Zero-point isotope shift between ²³Na¹²C and ²³Na¹³C

The ⁴Σ⁻ state of ²³Na¹²C, not rotating and with electron spin ignored, is modelled in cm⁻¹ on the whole line by

H = −3.07882 d²/dx² + V, V = 15850y² − 1200y³ + 2600y⁴ − 300y⁵, y = 1 − e⁻ˣ < 1.

Here x = 1.2(r − 2.221) for a bond length r in Å, and the reduced mass 7.88451 u gives the kinetic coefficient K = 3.07882. V was fitted to CCSD(T)/def2-TZVPP energies from 1.90 to 2.88 Å (rms error 7 cm⁻¹ about its unrounded minimum) and made to keep a single well outside that range; the rounded numbers define H.

For ²³Na¹³C (reduced mass 8.30559 u) V is the same and K = 2.92273. With E(K) the lowest eigenvalue, bound Δ = E(3.07882) − E(2.92273), and the rms spread of r in ²³Na¹²C. All claims are about this model, not about experiment.

Bounds, including derived ones and any figure marked "at least", are rounded outwards (lower ones down, upper ones up). Percentages of Δ come from the printed bounds, and ⟨V⟩ is the printed upper bound less the kinetic energy.

Sturm's theorem gives V ≥ 15733(y − 0.0002)² − 0.07, a Morse curve, so at each K used below

E(K) ≥ 0.9998√(15733K) − K/4 − 0.07.

This is 219.20 for ²³Na¹²C and 213.59 for ²³Na¹³C. The state exp(−px − be⁻ˣ) has kinetic energy Kp/2. For ²³Na¹²C, p = 71.44 and b = 72 give 109.97545 and ⟨V⟩ ≈ 110.46813, so E ≤ 220.44358, with energy variance 4.129. For ²³Na¹³C, p = 73.34 and b = 73.9 give 107.17651 and ⟨V⟩ ≈ 107.61799, so E ≤ 214.79450, with energy variance 3.774. From V ≥ 15800(y − 0.0007)² − 1, the next levels are at least 653.2 and 636.6. Temple's inequality subtracts 4.129/432.76 and 3.774/421.81, leaving the lower bounds 220.43402 and 214.78555.

Subtracting gives 4.4 ≤ Δ ≤ 6.9 with the Morse bound. But H is linear in K, so E(K) is concave, and the slope Δ/0.15609 lies between those of chords reaching a distance h further out on either side, to fictitious masses. Errors in E are then multiplied by 0.15609/h, while curvature costs more as h grows. With h = 1, the Morse formula gives E(4.07882) ≥ 252.18 and E(1.92273) ≥ 173.34, so

(252.18 − 220.44358)/1 ≤ Δ/0.15609 ≤ (214.7945 − 173.34)/1, or 4.9 ≤ Δ ≤ 6.5.

The table repeats this with three grades of bound on E, each also calculated at the fictitious masses. The last multiplies the trial state by a sextic in y (4 ms per mass), which gives [220.4408378, 220.4408380] and [214.7919177, 214.7919179] for the two real ones.

Δ from | Morse | Temple | Temple, 7 functions
subtraction | [4.4, 6.9] | [5.639, 5.659] | [5.6489199, 5.6489203]
h = 1 | [4.9, 6.5] | [5.1, 6.4] | [5.1, 6.4]
h = 0.4 | [4.8, 6.4] | [5.40, 5.94] | [5.40, 5.94]
h = 0.1 | [3.5, 7.7] | [5.51, 5.79] | [5.53, 5.78]
h = 0.03 | [−1, 12] | [5.51, 5.79] | [5.56, 5.74]
h = 0.006 | [−27, 38] | [5.32, 5.96] | [5.57, 5.73]

With the Morse bound, chords at h = 1 narrow the width from 44% of Δ to 28%. With Temple's, subtraction (0.35% of Δ) beats the best chords (5.0%, at h = 0.1). With 7 functions, subtraction (7.1×10⁻⁶% of Δ) beats the best chords (2.8%, at h = 0.006). The table's best ends give 5.6489199 ≤ Δ ≤ 5.6489203 cm⁻¹. The harmonic rule √15850·(√3.07882 − √2.92273) = 5.6726 is too high by at least 0.023; less the Morse term 0.15609/4 it is 5.6336, too low by at least 0.015.

The slope dE/dK is ⟨−d²/dx²⟩. Chords to K = 3.07882 ± 0.003, with 11 functions, put it between 35.7147 and 35.7323, so Heisenberg's inequality gives Var x ≥ 1/(4·35.7323). In the other direction, the sum rule Σₙ(Eₙ − E₀)|x₀ₙ|² = 3.07882 gives Var x ≤ 3.07882/(E₁ − E₀). From V ≥ 15800(y − 0.0009)² − 2, E₂ ≥ 1080, and Lehmann's method with 10 functions proves E₁ − E₀ ≥ 436.385. Dividing by the scale 1.2 Å⁻¹, the rms spread of r in ²³Na¹²C lies in [6.970, 7.000] pm. A grid solution has 6.985 pm, with 0.81% of the sum rule beyond n = 1 (both uncertified). The harmonic value 6.9565 pm is too low by at least 0.013 pm.

Gaps and ratios use the printed bounds unless stated. Intermediate decimals and uncertified values are each rounded from full precision, but the Morse term is subtracted from the harmonic rule as printed.